The critical coupling of a confined well on the line

(a) A particle on the line is kept in |x| < 1, with ψ = 0 at |x| = 1. It has H = p² − λv, with ħ = 1 and v = (1 − |x|)(1 + 2|x|). Enclose the coupling λ₁ above which it has a negative level.
(b) As in (a), with v = (1 − |x|)(1 + 3|x|).
(c) As in (a), with v = (1 − |x|)(1 + 4|x|).

Bounds are rounded outwards (lower ones down, upper ones up), and β is rounded up. Gaps and percentages come from the rounded numbers as printed.

(a) The lowest state f is even, so work on 0 < x < 1. The wall sets f(1) = 0. Let G invert f ↦ −f″; here Gxⁿ = (1 − xⁿ⁺²)/((n + 1)(n + 2)). Then 1/λ₁ is the top eigenvalue of the positive Birman–Schwinger operator K = Gv. The trace of K is (Gv)(0) = 1/2 + 1/6 − 1/6 = 1/2, so λ₁ ≥ 2.

For f > 0 and g = Kf, −g″ = vf, so Barta's inequality and the Rayleigh quotient of g give inf f/g ≤ λ₁ ≤ ∫vfg/∫vg². Integrals use ∫xⁿ = 1/(n + 1) with the weight.

With f = 1, vf = 1 + x − 2x² and g = (1/6)h, where h = 3 − 3x² − x³ + x⁴.
  (1 − x)(3 + 3x − x³)(f/g − 2) = 6x² + 2x³ − 2x⁴ = 2x³(1 − x) + 6x² ≥ 0
  ∫vfh = 3 + 3/2 − 3 − 1 + 6/5 + 1/2 − 2/7 = 67/35
  ∫vh² = 9 + 9/2 − 12 − 6 + 9 + 11/2 − 29/7 − 19/8 + 1 + 1/2 − 2/11 = 2957/616
So λ₁ ≥ 2 and λ₁ ≤ 6·(67/35)/(2957/616) = 35376/14785 < 2.393.

By the trace, K's other eigenvalues are at most 1/2 − 14785/35376 ≤ 0.083 = β. This f has ∫vf² = 1 + 1/2 − 2/3 = 5/6, and Temple's inequality for K gives λ₁ ≥ (∫vfg − β∫vf²)/(∫vg² − β∫vfg) = (67/210 − 0.083·(5/6))/(2957/22176 − 0.083·(67/210)) > 2.338.

So 2.338 ≤ λ₁ ≤ 2.393, a gap of 2.3% of λ₁ itself. Numerically (uncertified) λ₁ ≈ 2.3784. On the same scale the lower bounds 2.000, 2.000 and 2.338 miss it by 16%, 16% and 1.7%, and the upper by 0.61%.

(b) The trace of K is (Gv)(0) = 1/2 + 1/3 − 1/4 = 7/12, so λ₁ ≥ 12/7 > 1.714.

With f = 1, vf = 1 + 2x − 3x² and g = (1/12)h, where h = 7 − 6x² − 4x³ + 3x⁴.
  (1 − x)(7 + 7x + x² − 3x³)(f/g − 12/7) = 72x²/7 + 48x³/7 − 36x⁴/7 = x³(48/7 − 36x/7) + 72x²/7 ≥ 0
  ∫vfh = 7 + 7 − 9 − 4 + 13/5 + 3 − 9/7 = 186/35
  ∫vh² = 49 + 49 − 77 − 56 + 218/5 + 62 − 158/7 − 26 + 7/3 + 9 − 27/11 = 35698/1155
So λ₁ ≥ 12/7 > 1.714 and λ₁ ≤ 12·(186/35)/(35698/1155) = 36828/17849 < 2.064.

By the trace, K's other eigenvalues are at most 7/12 − 17849/36828 ≤ 0.099 = β. This f has ∫vf² = 1 + 1 − 1 = 1, and Temple's inequality for K gives λ₁ ≥ (∫vfg − β∫vf²)/(∫vg² − β∫vfg) = (31/70 − 0.099·1)/(17849/83160 − 0.099·(31/70)) > 2.013.

So 2.013 ≤ λ₁ ≤ 2.064, a gap of 2.5% of λ₁ itself. Numerically (uncertified) λ₁ ≈ 2.0502. On the same scale the lower bounds 1.714, 1.714 and 2.013 miss it by 16%, 16% and 1.8%, and the upper by 0.67%.

(c) The trace of K is (Gv)(0) = 1/2 + 1/2 − 1/3 = 2/3, so λ₁ ≥ 3/2 = 1.5.

With f = 1, vf = 1 + 3x − 4x² and g = (1/6)h, where h = 4 − 3x² − 3x³ + 2x⁴.
  (2 − x)(1 − x)(2 + 3x + 2x²)(f/g − 3/2) = 9x²/2 + 9x³/2 − 3x⁴ = x³(9/2 − 3x) + 9x²/2 ≥ 0
  ∫vfh = 4 + 6 − 19/3 − 3 + 1 + 3 − 8/7 = 74/21
  ∫vh² = 16 + 24 − 88/3 − 24 + 49/5 + 63/2 − 7 − 93/8 − 20/9 + 6 − 16/11 = 46193/3960
So λ₁ ≥ 3/2 = 1.5 and λ₁ ≤ 6·(74/21)/(46193/3960) < 1.813.

By the trace, K's other eigenvalues are at most 2/3 − 323351/586080 ≤ 0.12 = β. This f has ∫vf² = 1 + 3/2 − 4/3 = 7/6, and Temple's inequality for K gives λ₁ ≥ (∫vfg − β∫vf²)/(∫vg² − β∫vfg) = (37/63 − 0.12·(7/6))/(46193/142560 − 0.12·(37/63)) > 1.764.

So 1.764 ≤ λ₁ ≤ 1.813, a gap of 2.7% of λ₁ itself. Numerically (uncertified) λ₁ ≈ 1.8006. On the same scale the lower bounds 1.500, 1.500 and 1.764 miss it by 17%, 17% and 2.0%, and the upper by 0.69%.